Ground-state bootstrap of a double well coupled to two harmonic modes

On the whole of ℝ³, with ħ = 1, H = ½(p_x² + p_y² + p_z²) + V and
  V = 0.25(x² − 2)² − 0.5x + (y − x²/4)² + 2(z − x²/4)².
Bound the ground energy E₀ on both sides.

Bounds, including derived ones, are rounded outwards (lower ones down, upper ones up). Widths and growth factors come from the printed numbers, and keep two significant digits.

Expanded, V = 0.4375x⁴ − 0.5x²y − x²z − x² + y² + 2z² − 0.5x + 1. The partial derivatives of V are
  V_x = 1.75x³ − xy − 2xz − 2x − 0.5
  V_y = −0.5x² + 2y
  V_z = −x² + 4z
Stationarity, ⟨[H, O]⟩ = 0, gives
  O = xp_x: ⟨p_x²⟩ = 1.75⟨x⁴⟩ − ⟨x²y⟩ − 2⟨x²z⟩ − 2⟨x²⟩ − 0.5⟨x⟩
  O = yp_y: ⟨p_y²⟩ = −0.5⟨x²y⟩ + 2⟨y²⟩
  O = zp_z: ⟨p_z²⟩ = −⟨x²z⟩ + 4⟨z²⟩
  O = p_x: 1.75⟨x³⟩ − ⟨xy⟩ − 2⟨xz⟩ − 2⟨x⟩ − 0.5 = 0
  O = p_y: −0.5⟨x²⟩ + 2⟨y⟩ = 0
So E₀ = ⟨ε⟩, with ε = 1.3125x⁴ − 1.25x²y − 2.5x²z − 2x² + 2y² + 4z² − 0.75x + 1.

Every state has ⟨O†O⟩ ≥ 0, and the ground state also has ⟨O†[H, O]⟩ ≥ 0, as O cannot lower its energy. For O = ∂_x + W, with a polynomial W, these are ⟨P⟩ ≥ 0 and ⟨N⟩ ≥ 0, where
  P = xV_x + W² − W_x, N = ½V_xx − 2WV_x + 0.5|∇W|², and likewise in the other variables.

From below:
  O = ∂_x − 0.9 + 0.1x − 0.1y − 0.1z + 0.5x²: P₁ = 2x⁴ + 0.1x³ − 1.1x²y − 2.1x²z − 2.89x² − 0.02xy − 0.02xz + 0.01y² + 0.02yz + 0.01z² − 1.68x + 0.18y + 0.18z + 0.71
  O = ∂_y + 1.4y − 0.3x²: P₂ = 0.09x⁴ − 1.34x²y + 3.96y² − 1.4
  O = ∂_z + 2z − 0.5x²: P₃ = 0.25x⁴ − 3x²z + 8z² − 2
  ε − 0.501P₁ − 0.501P₂ − 0.497P₃ + 0.007V_x + 0.071V_y − 0.003V_z = 0.14116x⁴ − 0.03785x³ − 0.02756x²y + 0.0431x²z − 0.58461x² + 0.00302xy − 0.00398xz + 0.01103y² − 0.01002yz + 0.01899z² + 0.07768x + 0.05182y − 0.10218z + 2.33619
This equals 1.7 + vᵀGv, where the positive pivots of G's Gaussian elimination show that it is a sum of squares:
  v = (z, y, x², x, 1), G = [0.01899, −0.00501, 0.02155, −0.00199, −0.05109; −0.00501, 0.01103, −0.01378, 0.00151, 0.02591; 0.02155, −0.01378, 0.14116, −0.018925, −0.294; −0.00199, 0.00151, −0.018925, 0.00339, 0.03884; −0.05109, 0.02591, −0.294, 0.03884, 0.63619], pivots ≈ 0.019, 0.0097, 0.11, 8.0×10⁻⁴, 0.020
Hence E₀ ≥ 1.7.

From above:
  O = ∂_x + 2.3x: N₄ = −8.05x⁴ + 4.6x²y + 9.2x²z + 11.825x² + 2.3x − 0.5y − z + 1.645
  O = ∂_y + 1.4y: N₅ = 1.4x²y − 5.6y² + 1.98
  O = ∂_z + 2z: N₆ = 4x²z − 16z² + 4
  −ε − 0.164N₄ − 0.36N₅ − 0.252N₆ − 0.009V_x − 0.035V_y − 0.034V_z = 0.0077x⁴ − 0.01575x³ − 0.0084x²y − 0.0168x²z + 0.1122x² + 0.009xy + 0.018xz + 0.016y² + 0.032z² + 0.3908x + 0.012y + 0.028z − 2.98608
This equals −3.3 + vᵀGv:
  v = (z, y, x², x, 1), G = [0.032, 0, −0.0084, 0.009, 0.014; 0, 0.016, −0.0042, 0.0045, 0.006; −0.0084, −0.0042, 0.0077, −0.007875, −0.02; 0.009, 0.0045, −0.007875, 0.1522, 0.1954; 0.014, 0.006, −0.02, 0.1954, 0.31392], pivots ≈ 0.032, 0.016, 0.0044, 0.14, 0.043
Hence E₀ ≤ 3.3.

Give weight 1 to x and weight 2 to y, z and each momentum. Both conditions, for all O up to a total weight, and stationarity, for products of two such O, form a semidefinite program in the moments. Its least and greatest ⟨H⟩ bound E₀, and its duals are checked exactly. The width between the bounds is relative to the zero-point energy, E₀ − min V ≈ 2.86.

constraints | free moments | lower | upper | width | seconds
⟨V⟩ with position moments only | 13 | −0.7360 | none | — | 0.01
weight 2, without ⟨O†[H, O]⟩ ≥ 0 | 9 | 1.74 | none | — | 0.02
weight 2 (8 operators) | 10 | 1.74 | 3.03 | 0.45 | 0.04
weight 3 (14 operators) | 28 | 2.103 | 2.48 | 0.13 | 0.09
weight 4 (35 operators) | 60 | 2.1276446 | 2.12799 | 1.2×10⁻⁴ | 1
weight 5 (56 operators) | 136 | 2.12765298 | 2.12765337 | 1.4×10⁻⁷ | 7

Trial states give E₀ ≤ 2.26 (Hartree product) and E₀ ≤ 2.12765319 (24 oscillator states a variable). The bootstrap's upper bound passes the first at weight 4.

With constraints left out at weight 4, each bound's distance from the opposite end of the best interval, [2.12765298, 2.12765319], grows by the factor in brackets:

restriction | lower | upper
no O above weight 2 mixes variables | 2.117 (×1200) | 2.30 (×510)
⟨O†[H, O]⟩ ≥ 0 only to weight 3, stationarity kept | 2.112 (×1800) | 2.40 (×810)
⟨O†O⟩ only to weight 3 | 2.12726 (×46) | 2.139 (×34)
no O of weight 4 acts on x | 2.111 (×1900) | 2.39 (×780)
no O of weight 4 acts on y | 2.12734 (×36) | 2.1327 (×15)

The same constraints bound other means. The further columns are uncertified.

mean of | certified at weight 4 | a loose optimum at weight 2, without ⟨O†[H, O]⟩ ≥ 0 | Hartree product state
x | [1.14523, 1.14570] | 0.11 | 1.13
y | [0.41702, 0.41720] | 0.51 | 0.40
z | [0.41702, 0.41720] | 0.51 | 0.40
x² | [1.66808, 1.66877] | 2.04 | 1.59
y² | [0.55969, 0.55982] | 0.62 | 0.51
z² | [0.46372, 0.46384] | 0.51 | 0.41
xy | [0.55941, 0.55962] | 0.15 | 0.45
yz | [0.20945, 0.20957] | 0.26 | 0.16
xz | [0.57243, 0.57263] | 0.16 | 0.45

The covariance of x and y is in [0.08142, 0.08204], so they are correlated. The variance of y is at least 0.385, so the dipole sum rule makes its polarizability at least 4 × 0.385² ≥ 0.592. The harmonic approximation min V + ½Σω, with min V ≈ −0.736 and ω ≈ 1.16, 1.70, 3.20, gives 2.294, which is provably too high.